Weighted cluster bounds for the Hubbard model on the distorted diamond chain at n = 8/9

Spin-½ electrons move on an infinite one-dimensional lattice with sites A, B and C in each cell. Each cell's bonds, with the far end's cell offset in brackets, are of two types:
  α (strong sides): A–B, C–A(1), with t = 1
  β (weak sides): A–C, B–A(1), with t = 0.7
Coordination numbers are 4 for A, and 2 for B and C.

  H = −Σ_bonds t T_ij + Σ_sites U d_i,

with T_ij = Σ_σ (c†_iσ c_jσ + h.c.), n_i = n_i↑ + n_i↓ and d_i = n_i↑ n_i↓. Here U = 3. There are n = 8/9 electrons per site, or 8/3 per cell, and e is the ground-state energy per site. How well do clusters of 2 to 7 sites, and stars, bound e from below?

Bounds are rounded outwards (lower ones down, upper ones up), and levels are rounded down unless marked “about”. Unless stated otherwise, gaps and percentages come from the printed numbers.

Single bonds. Sharing each site's terms equally among its bonds writes H − μ Σ n_i, with μ = −0.8, as a sum of two-site operators h.
  α, 2 per cell (1 = A, 2 = B): h = −T_12 + 0.75 d_1 + 1.5 d_2 + 0.2 n_1 + 0.4 n_2. Its covalent and two ionic singlets form [[0.6, −√2, −√2], [−√2, 1.15, 0], [−√2, 0, 2.3]]. With N = 0 to 4 electrons the lowest levels are 0, 0.3 − 0.1√101 ≥ −0.7050, −0.9609, 2.025 − 0.025√1961 ≥ 0.9179 and 3.45.
  β, 2 per cell (1 = A, 2 = C): h = −0.7 T_12 + 0.75 d_1 + 1.5 d_2 + 0.2 n_1 + 0.4 n_2. Its covalent and two ionic singlets form [[0.6, −0.7√2, −0.7√2], [−0.7√2, 1.15, 0], [−0.7√2, 0, 2.3]]. The levels are 0, 0.3 − 0.5√2 ≥ −0.4072, −0.3970, 2.025 − 0.025√1145 ≥ 1.1790 and 3.45.
A cell has ⟨Σ n_i⟩ = 8/3, so e ≥ [2 × (−0.9609) + 2 × (−0.4072) − 0.8 × 8/3]/3 ≥ −1.6232.

Stars. Give each site its own terms, with μ = 1, and half of each of its bonds. Its neighbours then enter through a single orbital 2, with hopping ½√(Σt²).
  A: Σt² = 2 × 1² + 2 × 0.7², so h = −√0.745 T_12 + 3 d_1 − n_1, with lowest levels 0, −0.5 − 0.05√398 ≥ −1.4975, −2.1610, −0.05√698 ≥ −1.3210 and 1 for N = 0 to 4.
  B and C: Σt² = 1² + 0.7², so h = −√0.3725 T_12 + 3 d_1 − n_1, with lowest levels 0, −0.5 − 0.05√249 ≥ −1.2890, −1.7105, −0.15√61 ≥ −1.1716 and 1 for N = 0 to 4.
So e ≥ [−2.1610 + 2 × (−1.7105) + 1 × 8/3]/3 ≥ −0.9718.

Upper bounds come from trial states. Uncorrelated sites, filled at random so as to minimize just the on-site terms, have energy 0. A Hartree–Fock state in a quadrupled cell (local spins up to 0.35, hardly any net spin) gives e ≤ −0.6085. Matrix-product states of bond dimension 16, 40 and 100 give e ≤ −0.6750, −0.6844 and −0.6854. A gap is the distance from a lower bound to −0.6854, relative to the energy 0.6854 gained over the uncorrelated sites.

Anderson's clusters. Averaging a ground state over the lattice's symmetries keeps its energy and gives equivalent terms equal means. The equivalent sites are B ~ C. So if a cluster operator h has the same total coefficient, for each type of term, as one cell of H − μ Σ n_i, then 3e − (8/3)μ = ⟨h⟩, which is at least the lowest level λ of h over all sectors of particle number and Sᶻ. Each bound has its own best μ, and a cluster's means refer to a mixture of the lowest states of h with the right density. The table gives the lower bound on e when each total is shared equally, and when the shares are optimized. Sites are named by position, so B1 is site B of cell 1.
row | sites | shape | bonds | largest sector | equal weights | optimized | gap | seconds
(a) | A0 B0 C0 | path | 1α 1β | 9 | −1.1910 | −1.1802 | 72% | <0.1
(b) | A0 B0 A1 | path | 1α 1β | 9 | −1.1648 | −1.1562 | 69% | <0.1
(c) | A0 B0 C0 A1 | 4-ring | 2α 2β | 36 | −0.8790 | −0.8790 | 28% | <0.1
(d) | A0 B0 C0 A1 B1 | 4-ring, one dangling site | 3α 2β | 100 | −0.8339 | −0.7843 | 14% | 0.2
(e) | C0 A1 B1 C1 A2 B2 | 4-ring, two dangling sites | 4α 2β | 400 | −0.8274 | −0.7622 | 11% | 0.3
(f) | A0 B0 C0 A1 B1 C1 | 4-ring, two dangling sites | 3α 3β | 400 | −0.8367 | −0.7631 | 11% | 0.4
(g) | A0 B0 C0 A1 B1 C1 A2 | two 4-rings | 4α 4β | 1225 | −0.8047 | −0.7377 | 7.6% | 0.9
With equal weights (f) loses to some smaller cluster. Optimized, (d) with 5 sites beats every equal-weight row.

Number the sites as listed, from 1. Row (a) has bonds α 12, β 13. Its optimized weights, at μ = 0.68, round to
  h = −2 T_12 − 1.4 T_13 + 3 d_1 + 4.13 d_2 + 1.87 d_3 − 0.68 n_1 − 0.86 n_2 − 0.5 n_3.
With 0, 1, 2, … electrons the lowest levels are about 0.00, −3.16, −5.350, −5.356, −4.04, −0.15, 4.92. The proved minimum gives e ≥ [−5.3560 + 0.68 × 8/3]/3 ≥ −1.1809. A separate certificate, not shown, has less rounded coefficients, and its own minimum over all particle numbers gives −1.1802.

Row (d) has bonds α 12 34 45, β 13 24. Its optimized weights, at μ = 0.64, round to
  h = −0.54 T_12 − 0.93 T_34 − 0.53 T_45 − 0.59 T_13 − 0.81 T_24 + 0.71 d_1 + 2.29 d_4 + 1.99 d_2 + 2.95 d_3 + 1.06 d_5 − 0.06 n_1 − 0.58 n_4 − 0.36 n_2 − 0.79 n_3 − 0.13 n_5.
The levels are about 0.00, −2.08, −3.67, −4.00, −4.059, −4.062, −3.28, −2.24, −0.86, 1.89, 5.16. The proved minimum gives e ≥ [−4.0621 + 0.64 × 8/3]/3 ≥ −0.7852. A separate certificate with less rounded coefficients gives −0.7843.

Row (e) has bonds α 12 23 45 56, β 24 35. Its optimized weights, at μ = 0.68, round to
  h = −0.53(T_12 + T_56)/2 − 1.47(T_23 + T_45)/2 − 1.4(T_24 + T_35)/2 + 3(d_2 + d_5)/2 + 1.07(d_1 + d_6)/2 + 4.93(d_3 + d_4)/2 − 0.68(n_2 + n_5)/2 − 0.34(n_1 + n_6)/2 − 1.02(n_3 + n_4)/2.
The levels are about 0.00, −1.88, −3.44, −3.81, −4.072, −4.101, −4.099, −3.76, −3.26, −2.20, −0.84, 1.86, 4.92. The proved minimum gives e ≥ [−4.1008 + 0.68 × 8/3]/3 ≥ −0.7625. A separate certificate with less rounded coefficients gives −0.7622.

Row (g) has bonds α 12 34 45 67, β 13 24 46 57. In its certificate, at μ = 0.7, h is the sum over rows of the coefficient times the average of the operators.
operators | equal share | mean at equal shares (uncertified) | optimized coefficient, rounded
T_ij on α bonds, total −2:
  T_12, T_67 | 1/2 | 1.51 | −0.35
  T_34, T_45 | 1/2 | 1.19 | −1.65
T_ij on β bonds, total −1.4:
  T_13, T_57 | 1/2 | 0.49 | −0.47
  T_24, T_46 | 1/2 | 0.28 | −0.93
d_i on A, total 3:
  d_1, d_7 | 2/3 | 0.12 | 0.48
  d_4 | 1/3 | 0.13 | 2.52
d_i on B and C, total 6:
  d_2, d_6 | 1/2 | 0.09 | 1.47
  d_3, d_5 | 1/2 | 0.06 | 4.53
n_i on A, total −0.7:
  n_1, n_7 | 2/3 | 0.95 | −0.14
  n_4 | 1/3 | 0.88 | −0.56
n_i on B and C, total −1.4:
  n_2, n_6 | 1/2 | 0.92 | −0.28
  n_3, n_5 | 1/2 | 0.83 | −1.12
The levels are about 0.00, −1.88, −3.24, −3.67, −4.01, −4.053, −4.080, −4.080, −3.88, −3.50, −2.88, −2.18, −0.80, 1.68, 4.80. The proved minimum gives e ≥ [−4.0799 + 0.7 × 8/3]/3 ≥ −0.7378. A separate certificate with less rounded coefficients gives −0.7377. Equal weights let ⟨T_12⟩ exceed ⟨T_34⟩ by 0.32, and the optimum brings both to about 1.09.

Reweighting (g) gains 0.0670, or 56% of its gap at equal weights. By the unrounded bounds of separate runs, reweighting only T_ij gives 38% of that gain, only n_i gives 7% and only d_i gives 2%. Reweighting all but T_ij gives 9%, all but n_i gives 63% and all but d_i gives 43%.

The gap 0.0523 of (g) splits among the terms of H by the difference of their uncertified means:
term | coefficient per site | mean in the bound | in the best trial state | part of the gap
T_ij on α bonds | −2/3 | 1.0895 | 1.0482 | 0.028
T_ij on β bonds | −7/15 | 0.5653 | 0.4947 | 0.033
d_i on A | 1 | 0.1178 | 0.1161 | −0.002
d_i on B and C | 2 | 0.0674 | 0.0641 | −0.007

Result: −0.7377 ≤ e ≤ −0.6854, a gap of 7.6%. The lower bound comes from the separate certificate for row (g). The best mean-field energy found, −0.6085, is too high by 0.0769 to 0.1292.